A trapped particle with a non-parabolic dispersion

(a) A particle in three dimensions has the energy K + 4r², with ħ = 1 and K = 2p⁴ − 4p², where p is the size of its momentum. Enclose its lowest level, written 4E₀.
(b) Enclose its lowest level with angular momentum ℓ = 2, written 4E₀. The rest is as in (a).
(c) Enclose its lowest level with angular momentum ℓ = 3, written 4E₀. The rest is as in (a).

Bounds are rounded outwards (lower ones down, upper ones up). Gaps and percentages come from the rounded numbers as printed.

(a) In momentum space the trap acts as the kinetic energy and K as the potential. Renaming p as r and dividing by 4 gives H = −∇² + V. Here V = r⁴/2 − r². The ground state has no node, so work among radial states. Here ∇²ψ = ψ″ + 2ψ′/r, with weight r².

For real W(r), integrating ‖ψ′ + Wψ‖² by parts gives H = A†A + U, with A = d/dr + W and U = V + div W − W², where div W = W′ + 2W/r (it is enough to treat ψ that vanish near r = 0). As A†A ≥ 0, E₀ ≥ inf U, and a number lies under U if the difference can be written with no negative term.

With W = ar, U = r⁴/2 − (a² + 1)r² + 3a, and inf U is largest near a = 0.862. For W = r,
  div W = 3 and W² = r²
  U = r⁴/2 − 2r² + 3
  U − 1 = r⁴/2 − 2r² + 2 = (1/2)(r² − 2)² ≥ 0
so E₀ ≥ 1.

Upper bound. The mean energy of any trial state is at least E₀. The state ψ = e^(−ar²/2) has ⟨rⁿ⁺²⟩/⟨rⁿ⟩ = (n + 3)/(2a), and kinetic energy 3a/2. So ⟨H⟩ = 3a/2 + 15/(8a²) − 3/(2a), which has a minimum near a = 1.11, and a = 1 gives E₀ ≤ 3/2 + 15/8 − 3/2 = 15/8 = 1.875.

A more flexible state does better. Take ψ = (1 + 3r²/4)φ with φ = e^(−7r²/8), so that ψ′/φ = −21r³/16 − r/4. Averaging over the normalized φ², ⟨rⁿ⁺²⟩/⟨rⁿ⟩ = 2(n + 3)/7, so ⟨r²⟩ = 6/7, ⟨r⁴⟩ = 60/49, ⟨r⁶⟩ = 120/49 and ⟨r⁸⟩ = 2160/343. Then
  norm = ⟨9r⁴/16 + 3r²/2 + 1⟩ = 135/196 + 9/7 + 1 = 583/196
  kinetic = ⟨441r⁶/256 + 21r⁴/32 + r²/16⟩ = 135/32 + 45/56 + 3/56 = 1137/224
  potential = ⟨9r⁸/32 + 3r⁶/16 − r⁴ − r²⟩ = 1215/686 + 45/98 − 60/49 − 6/7 = 51/343
and E₀ ≤ (1137/224 + 51/343)/(583/196) = 57345/32648 < 1.757.

So 1.000 ≤ E₀ ≤ 1.757, a gap of 34% of the zero-point energy (2.24). Numerically (uncertified) E₀ ≈ 1.7445. On the same scale the lower bound misses it by 33%, and the upper bounds 1.875 and 1.757 by 5.8% and 0.56%.

(b) Here V = r⁴/2 − r². Writing ψ = r²Yf(r), with Y a spherical harmonic, makes f a radial function in 7 dimensions, with ∇²f = f″ + 6f′/r and weight r⁶.

For real W(r), integrating ‖f′ + Wf‖² by parts gives H = A†A + U, with A = d/dr + W and U = V + div W − W², where div W = W′ + 6W/r (it is enough to treat f that vanish near r = 0).

With W = ar, U = r⁴/2 − (a² + 1)r² + 7a, and inf U is largest near a = 1.30. For W = 4r/3,
  div W = 28/3 and W² = 16r²/9
  U = r⁴/2 − 25r²/9 + 28/3
  U − 49/9 = r⁴/2 − 25r²/9 + 35/9 = (1/2)(r² − 25/9)² + 5/162 ≥ 0
so E₀ ≥ 49/9 > 5.444.

Upper bound. The state f = e^(−ar²/2) has ⟨rⁿ⁺²⟩/⟨rⁿ⟩ = (n + 7)/(2a), and kinetic energy 7a/2. So ⟨H⟩ = 7a/2 + 63/(8a²) − 7/(2a), which has a minimum near a = 1.45, and a = 3/2 gives E₀ ≤ 21/4 + 7/2 − 7/3 = 77/12 < 6.417.

A more flexible state does better. Take f = (1 + r²)φ with φ = e^(−r²), so that f′/φ = −2r³. Averaging over the normalized φ², ⟨rⁿ⁺²⟩/⟨rⁿ⟩ = (n + 7)/4, so ⟨r²⟩ = 7/4, ⟨r⁴⟩ = 63/16, ⟨r⁶⟩ = 693/64 and ⟨r⁸⟩ = 9009/256. Then
  norm = ⟨r⁴ + 2r² + 1⟩ = 63/16 + 7/2 + 1 = 135/16
  kinetic = ⟨4r⁶⟩ = 693/16
  potential = ⟨r⁸/2 − 3r⁴/2 − r²⟩ = 9009/512 − 189/32 − 7/4 = 5089/512
and E₀ ≤ (693/16 + 5089/512)/(135/16) = 5453/864 < 6.312.

So 5.444 ≤ E₀ ≤ 6.312, a gap of 13% of the height above the bottom of the well (6.80). Numerically (uncertified) E₀ ≈ 6.2969. On the same scale the lower bound misses it by 13%, and the upper bounds 6.417 and 6.312 by 1.8% and 0.22%.

(c) Here V = r⁴/2 − r². Writing ψ = r³Yf(r), with Y a spherical harmonic, makes f a radial function in 9 dimensions, with ∇²f = f″ + 8f′/r and weight r⁸.

For real W(r), integrating ‖f′ + Wf‖² by parts gives H = A†A + U, with A = d/dr + W and U = V + div W − W², where div W = W′ + 8W/r (it is enough to treat f that vanish near r = 0).

With W = ar, U = r⁴/2 − (a² + 1)r² + 9a, and inf U is largest near a = 1.45. For W = 3r/2,
  div W = 27/2 and W² = 9r²/4
  U = r⁴/2 − 13r²/4 + 27/2
  U − 263/32 = r⁴/2 − 13r²/4 + 169/32 = (1/2)(r² − 13/4)² ≥ 0
so E₀ ≥ 263/32 > 8.218.

Upper bound. Take f = φ = r^(4/3) e^(−r²), so that f′/φ = 4/(3r) − 2r. Averaging over the normalized φ², ⟨rⁿ⁺²⟩/⟨rⁿ⟩ = (3n + 35)/12, so ⟨1/r²⟩ = 12/29, ⟨r²⟩ = 35/12 and ⟨r⁴⟩ = 1435/144. Then
  kinetic = ⟨4r² − 16/3 + 16/(9r²)⟩ = 35/3 − 16/3 + 64/87 = 205/29
  potential = ⟨r⁴/2 − r²⟩ = 1435/288 − 35/12 = 595/288
and E₀ ≤ 205/29 + 595/288 = 76295/8352 < 9.135.

So 8.218 ≤ E₀ ≤ 9.135, a gap of 9.6% of the height above the bottom of the well (9.60). Numerically (uncertified) E₀ ≈ 9.1035. On the same scale the lower bound misses it by 9.2%, and the upper by 0.33%.